Partition function of an Ising spin glass on a small-world ring

Spins σ = ±1 on sites a to k have H = −ΣJσσ′ over 19 bonds.
J = 1: ab, ae, ai, ak, be, de, gh, ij, jk
J = −1: ac, bd, cd, ch, fj
J = 3: bc, hi
J = −3: dk, ef, fg
Bound ln Z at kT = 3.

Bounds are rounded outwards (lower ones down, upper ones up), and the gaps between them come from the printed numbers.

As a trial state, keep only the tree ai, ak, bc, bd, dk, ef, fg, gh, hi, ij. Correlations multiply along it, with t₁ = tanh(1/3) = 0.3215 and t₃ = tanh(1) = 0.7616, so the other bonds' J⟨σσ⟩ are: ab via kd, t₁²t₃; ac via kdb, −t₁²t₃²; ae via ihgf, t₁²t₃³; be via dkaihgf, t₁⁴t₃⁴; cd via b, t₁t₃; ch via bdkai, −t₁³t₃³; de via kaihgf, −t₁³t₃⁴; fj via ghi, t₁²t₃²; jk via ia, t₁³. Gibbs–Bogoliubov adds (t₁t₃ + t₁³ + t₁²t₃ + t₁²t₃³ − t₁³t₃³ − t₁³t₃⁴ + t₁⁴t₃⁴)/T to 11 ln 2 + 5 ln cosh(1/3) + 5 ln cosh(1), so ln Z ≥ 10.193. Retuning the tree's correlations gives 10.241, with bd moving most, to −0.54.

If a random tree contains each bond with probability ρ, then H is the mean of tree models with couplings J/ρ, and convexity bounds ln Z from above. With the two trees
ac, ae, ak, bd, be, ch, ef, fg, ij, jk
ab, ai, bc, cd, de, dk, ef, fj, gh, hi
equally likely, ln Z ≤ 11 ln 2 + 7 ln cosh(2/3) + 2 ln cosh(2) + ln cosh(1) ≤ 12.161. Weighting all spanning trees by Π|J| makes ρ = |J| times the effective resistance: it runs from about 0.34 on ab to about 0.85 on fg. The unrounded values give 11.878.

Any n sites can hold Σρ ≤ n − 1, and within that limit the best ρ evens out |J|/ρ. Taking the densest part each time, and then contracting it, gives ef, fg, with Σ|J| = 6 for two tree bonds; then bc, with Σ|J| = 3 for one tree bond; then hi, with Σ|J| = 3 for one tree bond; then dk, with Σ|J| = 3 for one tree bond; then the rest, with Σ|J| = 14 for five tree bonds. So ln Z ≤ 11 ln 2 + 5 ln cosh(1) + 5 ln cosh(14/15) ≤ 11.714, whatever the signs.

Splitting Z by the relative signs of some spins merges them into one, which feels the sum of their fields. Each line bounds one branch's ln Z with its own best ρ, after any constant ΣJσσ′/T among the merged spins.
a = d: field −2c + 2e + i − 2k; 10 ln 2 + 4 ln cosh(1) + 3 ln cosh(8/9) + 2 ln cosh(5/6) ≤ 10.3487
a = −d: field 2b + i + 4k; 10 ln 2 + ln cosh(4/3) + 4 ln cosh(1) + 4 ln cosh(3/4) ≤ 10.4071
a = d = b: field c + 3e + i − 2k; 9 ln 2 + 4 ln cosh(1) + 3 ln cosh(7/9) + ln cosh(2/3) ≤ 9.010
a = d = −b: field −5c + e + i − 2k; 9 ln 2 + ln cosh(5/3) + 3 ln cosh(1) + 4 ln cosh(3/4) ≤ 9.582
a = −d = b: field 3c + e + i + 4k; 2/3 + 9 ln 2 + ln cosh(4/3) + 4 ln cosh(1) + 3 ln cosh(7/9) ≤ 10.176
a = −d = −b: field −3c − e + i + 4k; −2/3 + 9 ln 2 + ln cosh(4/3) + 4 ln cosh(1) + 3 ln cosh(7/9) ≤ 8.843
The table sums Z over these branches and those of further splits, giving each its own retuned tree for the lower bound. The spins are picked greedily for the upper bound, in an untimed search. Gaps are relative to ln Z − 11 ln 2, which by enumeration is 2.883.
spins merged | ln Z ≥ | ln Z ≤ | gap | time
ad | 10.334 | 11.072 | 26% | 0.07 s
adb | 10.369 | 10.931 | 19% | 0.1 s
adbh | 10.425 | 10.846 | 15% | 0.2 s
adbhf | 10.485 | 10.747 | 9.1% | 0.4 s
adbhfj | 10.508 | 10.509 | 0.035% | 0.09 s

Of four rings of 3 bonds, abc and bde are frustrated; of ten rings of 4 bonds, abdc, abde, acbe, acdk, aedk and bcde are frustrated. Enumeration gives the levels −23 (×2), −21 (×2), −19 (×12), −17 (×20), … and ln Z = 10.508. Bethe's choice ρ = 1 gives 10.557, which the bounds already show to be too high. At other temperatures, without branching, ln Z is bounded as follows.
T | tree ≥ | exact | reweighted ≤
12 | 7.79 | 7.83 | 7.92
6 | 8.31 | 8.41 | 8.76
3/2 | 16.53 | 16.72 | 20.24
3/4 | 31.44 | 31.46 | 39.37